Delsarte–Yudin bounds for 52 axes on ℝP⁴ with the Riesz repulsion 1/r⁶

N = 52 undirected axes in ℝ⁵ act as classical particles. Two at an angle θ have the distance r = sin θ. The energy E sums 1/r⁶ over all 1326 pairs, and E₀ is its minimum.

Bounds are rounded outwards (lower ones down, upper ones up). Gaps come from the printed bounds.

With t = cos²θ, a pair has f(t) = 1/(1 − t)³. The zonal polynomials of ℝP⁴ are P₁ = (5t − 1)/4, P₂ = (21t² − 14t + 1)/8, P₃ = (429t³ − 495t² + 135t − 5)/64, P₄ = (2431t⁴ − 4004t³ + 2002t² − 308t + 7)/128, … By the addition theorem, each structure factor S_k = 1 + (1/26) Σ_pairs P_k(t) is a sum of squares. For h = Σ c_k P_k,
E = 1352 c₀ − 26 h(1) + Σ_pairs (f − h) + 26 Σ_(k≥1) c_k S_k,
so E₀ ≥ 1352 c₀ − 26 h(1) if h ≤ f and c₁, c₂, … ≥ 0.

Where should h touch f? The uniform moments are ⟨t^j⟩ = 1/5, 3/35, 1/21, 1/33, … If S₁ to S_m vanished, a particle's 51 partners would have Σ t^j = 52⟨t^j⟩ − 1 = 47/5, 121/35, 31/21, 19/33, … up to j = m. Rule m, the Gauss or Radau quadrature for these sums, puts w partners at each root t of a polynomial. As f's derivatives are nonnegative, its Hermite interpolant there is an h ≤ f. Each has c_k ≥ 0, and proves E₀ ≥ 26 Σ w f. The last column is the rule's own 1 + Σ w P_(m+1)(t), which no real configuration can make negative. All entries are calculated from the unrounded t and w.
m | polynomial | t (w) | f(t) | lower bound | S_(m+1)
1 | 255t − 47 | 0.184 (51) | 1.843 | 2443 | −4.5
2 | t(329t − 121) | 0 (25.44), 0.368 (25.56) | 1.000, 3.957 | 3291 | −1.4
3 | 777t² − 378t + 17 | 0.050 (33.28), 0.436 (17.72) | 1.167, 5.584 | 3582.1 | 1.3
At m = 4, the rule has a root outside (0, 1). Rule 3 has S₅ = 2.7, S₆ = −0.95, S₇ = 1.7, S₈ = 1.1, S₉ = 1.2.

For an explicit h of degree 3, round the nodes to 0.05, 0.05, 0.45, 0.45 (doubled where h is tangent). Calculated unrounded and shown to 4 decimals, f's divided differences are
order 0: 1.1664, 1.1664, 6.0105, 6.0105
order 1: 3.6832, 12.1104, 32.7846
order 2: 21.068, 51.6856
order 3: 76.5439
h = 1.1664 + 3.6832(t − 0.05) + 21.068(t − 0.05)² + 76.5439(t − 0.05)²(t − 0.45)
= 0.9487 + 5.2122t − 21.0311t² + 76.5439t³
= 3.8335 + 20.7873 P₁ + 25.6338 P₂ + 11.4191 P₃.
Here f − h = (t − 0.05)²(t − 0.45)² f⁽⁴⁾(ξ)/24 ≥ 0, h(1) = 61.674 and E₀ ≥ 3579.

Rule 3 violates S₆ ≥ 0. Linear programs go further, with h ≤ f proved in interval arithmetic.
degree | k > 3 held at S_k ≈ 0 | nearest shells t (w) with w ≥ 0.01, uncertified | lower bound | next S_k ≤ −0.002 (k ≤ 16) | seconds
6 | 6 | 0 (10.45), 0.084 (23.89), 0.444 (16.66) | 3604.3 | – | 0.03

The best of 1000 numerical descents has, numerically, 22 kinds of site, with t from 2×10⁻⁵ to 0.559. Its verified energy gives 3604.3 ≤ E₀ ≤ 3677.1. Relative to the upper bound, the gap is 34% at degree 1, 11% at 2, 2.6% at 3 and 2.0% at 6.

Of the remaining gap of 72.8, Σ (f − h) supplies 63.8% (all shares are uncertified, and from unrounded values). Here the trial's pairs are assigned to the relaxed optimum's nearest shell in t:
r | partners, relaxed | partners, trial | share of gap
0.745 | 16.7 | 15.88 | 46.3%
0.957 | 23.9 | 18.85 | 15.2%
1.000 | 10.4 | 16.27 | 2.3%
The S_k supply 36.2%. Forbidding P_k at degree 6 adds the last column to the relative gap. A 0 means zero within the solvers' tolerance.
k | c_k | relaxed S_k | trial S_k | share of gap | loss
1 | 20.5 | 0 | 0.00082 | 0.6% | 58%
2 | 24.8 | 0 | 0.0039 | 3.5% | 30%
3 | 11.1 | 0 | 0.033 | 13.1% | 7.7%
4 | 0 | 1.4 | 1.6 | 0% | 0
5 | 0 | 2.1 | 1.6 | 0% | 0
6 | 1.07 | 0 | 0.50 | 19.0% | 0.60%

No slack term can exceed the gap, so a ground state has every r ≥ 0.46 (by interval bounds on the last f − h; the trial's least is 0.664) and S₁ ≤ 72.8/(26c₁) ≤ 0.14.